A wire network of seven cells at flux 1/10 per square

1 1 1 · ·
2 3 4 4 ·
5 6 4 4 7

Equal digits mark the unit squares of one cell, and thin wires follow the cells' outlines. With f = 1/10 flux quanta per square, bound the lowest eigenvalue λ of (−i d/ds − a)², where a is the vector potential along a wire and junctions are Kirchhoff. In a superconductor, λ sets the Little–Parks shift of Tc.

Bounds are rounded outwards (lower ones down, upper ones up). Percentages come from the printed bounds.

From the picture's lower left corner, the junctions are at A(0, 2), B(1, 2), C(2, 2), D(3, 2), E(0, 1), F(1, 1), G(2, 1), H(4, 1), I(1, 0), J(2, 0), K(4, 0). A ring of length P whose flux is δ from an integer costs at least (2πδ/P)². Share out each wire's kinetic energy among rings:

cells enclosed | wires | P | flux | level | share | share×level ≥
5 | EF EI FI | 4 | 1/10 | π²/400 | 5/12 | 0.0102
6 | FG FI GJ IJ | 4 | 1/10 | π²/400 | 1/12 | 0.0020
7 | HK HK′ | 4 | 1/10 | π²/400 | 3/4 | 0.0185
2, 5 | AB AE BF EI FI | 6 | 1/5 | π²/225 | 1/6 | 0.0073
3, 4 | BC BF CD DH FG GJ HK JK | 10 | 1/2 | π²/100 | 1/6 | 0.0164
4, 6 | CD CG DH FG FI HK IJ JK | 10 | 1/2 | π²/100 | 1/12 | 0.0082
4, 7 | CD CG DH GJ HK′ JK | 10 | 1/2 | π²/100 | 1/4 | 0.0246
1, 2, 3 | AD AE CD CG EF FG | 10 | 1/2 | π²/100 | 1/3 | 0.0328
1, 2, 5 | AD AE BC BF CD EI FI | 12 | 1/2 | π²/144 | 1/12 | 0.0057
1, 3, 6 | AB AD BF CD CG FI GJ IJ | 12 | 1/2 | π²/144 | 1/12 | 0.0057
2, 3, 6 | AB AE BC CG EF FI GJ IJ | 8 | 3/10 | 9π²/1600 | 1/12 | 0.0046
2, 5, 6 | AB AE BF EI FG GJ IJ | 8 | 3/10 | 9π²/1600 | 1/6 | 0.0092
2, 3, 5, 6 | AB AE BC CG EI GJ IJ | 8 | 2/5 | π²/100 | 1/6 | 0.0164

No wire's shares may exceed 1 in all, and each wire collects share×level from every ring through it. The phase θ is for later.

wire | cells beside it | ℓ | θ = 2πf∫x dy | share used | cost per probability
AB | 1, 2 | 1 | 0 | 2/3 | 0.0073 + 0.0057 + 0.0046 + 0.0092 + 0.0164 = 0.0432
AD | 1 | 5 | −3π/5 | 1/2 | 0.0328 + 0.0057 + 0.0057 = 0.0442
AE | 2 | 1 | 0 | 1 | 0.0073 + 0.0328 + 0.0057 + 0.0046 + 0.0092 + 0.0164 = 0.0760
BC | 1, 3 | 1 | 0 | 1/2 | 0.0164 + 0.0057 + 0.0046 + 0.0164 = 0.0431
BF | 2, 3 | 1 | −π/5 | 2/3 | 0.0073 + 0.0164 + 0.0057 + 0.0057 + 0.0092 = 0.0443
CD | 1, 4 | 1 | 0 | 1 | 0.0164 + 0.0082 + 0.0246 + 0.0328 + 0.0057 + 0.0057 = 0.0934
CG | 3, 4 | 1 | −2π/5 | 1 | 0.0082 + 0.0246 + 0.0328 + 0.0057 + 0.0046 + 0.0164 = 0.0923
DH | 4 | 2 | −4π/5 | 1/2 | 0.0164 + 0.0082 + 0.0246 = 0.0492
EF | 2, 5 | 1 | 0 | 5/6 | 0.0102 + 0.0328 + 0.0046 = 0.0476
EI | 5 | 2 | 0 | 1 | 0.0102 + 0.0073 + 0.0057 + 0.0092 + 0.0164 = 0.0488
FG | 3, 6 | 1 | 0 | 5/6 | 0.0020 + 0.0164 + 0.0082 + 0.0328 + 0.0092 = 0.0686
FI | 5, 6 | 1 | −π/5 | 1 | 0.0102 + 0.0020 + 0.0073 + 0.0082 + 0.0057 + 0.0057 + 0.0046 = 0.0437
GJ | 4, 6 | 1 | −2π/5 | 1 | 0.0020 + 0.0164 + 0.0246 + 0.0057 + 0.0046 + 0.0092 + 0.0164 = 0.0789
HK | 4, 7 | 1 | −4π/5 | 1 | 0.0185 + 0.0164 + 0.0082 = 0.0431
HK′ | 7 | 3 | −π | 1 | 0.0185 + 0.0246 = 0.0431
IJ | 6 | 1 | 0 | 2/3 | 0.0020 + 0.0082 + 0.0057 + 0.0046 + 0.0092 + 0.0164 = 0.0461
JK | 4 | 2 | 0 | 1/2 | 0.0164 + 0.0082 + 0.0246 = 0.0492

The cheapest wire bounds the whole, so λ ≥ 0.0431, set by BC, HK and HK′. From above, London's trial state has constant modulus. If its phase winds (0, 0, 0, 1, 0, 0, 0) times around the cells, its loop currents 2πj obey Kirchhoff's equations, with lengths as resistances and winding − flux as the source:

8j₁ − j₂ − j₃ − j₄ = −3/10
−j₁ + 4j₂ − j₃ − j₅ = −1/10
−j₁ − j₂ + 4j₃ − j₄ − j₆ = −1/10
−j₁ − j₃ + 8j₄ − j₆ − j₇ = 1 − 2/5
−j₂ + 4j₅ − j₆ = −1/10
−j₃ − j₄ − j₅ + 4j₆ = −1/10
−j₄ + 4j₇ = −1/10

Thus j ≈ (−0.043041, −0.058811, −0.044153, 0.058634, −0.048051, −0.033392, −0.010341), and Σj×(right side) ≈ 0.06757. Times 4π², over the total length 26, this gives λ ≤ 0.1026. The windings (1, 0, 0, 0, 0, 0, 0) give the next-lowest value, 0.1461.

Solving on each wire gives an exact count. The levels below k² number Σ⌊kℓ/π⌋ plus the negative pivots of the Hermitian matrix with diagonal Σ cot kℓ and off-diagonals −Σexp(iθ)/sin kℓ.

Here every kℓ is below π, so only the pivots count.

k | pivots, A to K | count
0.298 | 6.59, 8.01, 8.32, 3.28, 5.65, 8.16, 5.75, 4.40, 4.17, 1.82, 0.0028 | 0
0.2981 | 6.59, 8.00, 8.32, 3.28, 5.65, 8.15, 5.74, 4.40, 4.17, 1.82, −0.00019 | 1

The count gives 0.088804 ≤ λ ≤ 0.088864. The rings reach 49% of that upper bound, and London's exceeds it by 15%.

The three methods at this and other fields:

flux f | rings' bound, best shares | λ | London's bound | windings
1/12 | 0.0373 | 0.0862 to 0.0863 | 0.103 | (0, 0, 0, 1, 0, 0, 0)
1/10 | 0.0437 | 0.088804 to 0.088864 | 0.103 | (0, 0, 0, 1, 0, 0, 0)
1/6 | 0.0557 | 0.104 to 0.105 | 0.127 | (1, 0, 0, 1, 0, 0, 0)
1/4 | 0.0580 | 0.124 to 0.125 | 0.236 | (1, 0, 0, 1, 0, 0, 0)
1/3 | 0.0354 | 0.145 to 0.146 | 0.348 | (1, 0, 1, 1, 0, 0, 0)
5/12 | 0.0531 | 0.162 to 0.163 | 0.364 | (1, 0, 1, 2, 1, 0, 0)
1/2 | 0.0798 | 0.187 to 0.188 | 0.401 | (2, 0, 1, 2, 1, 0, 0)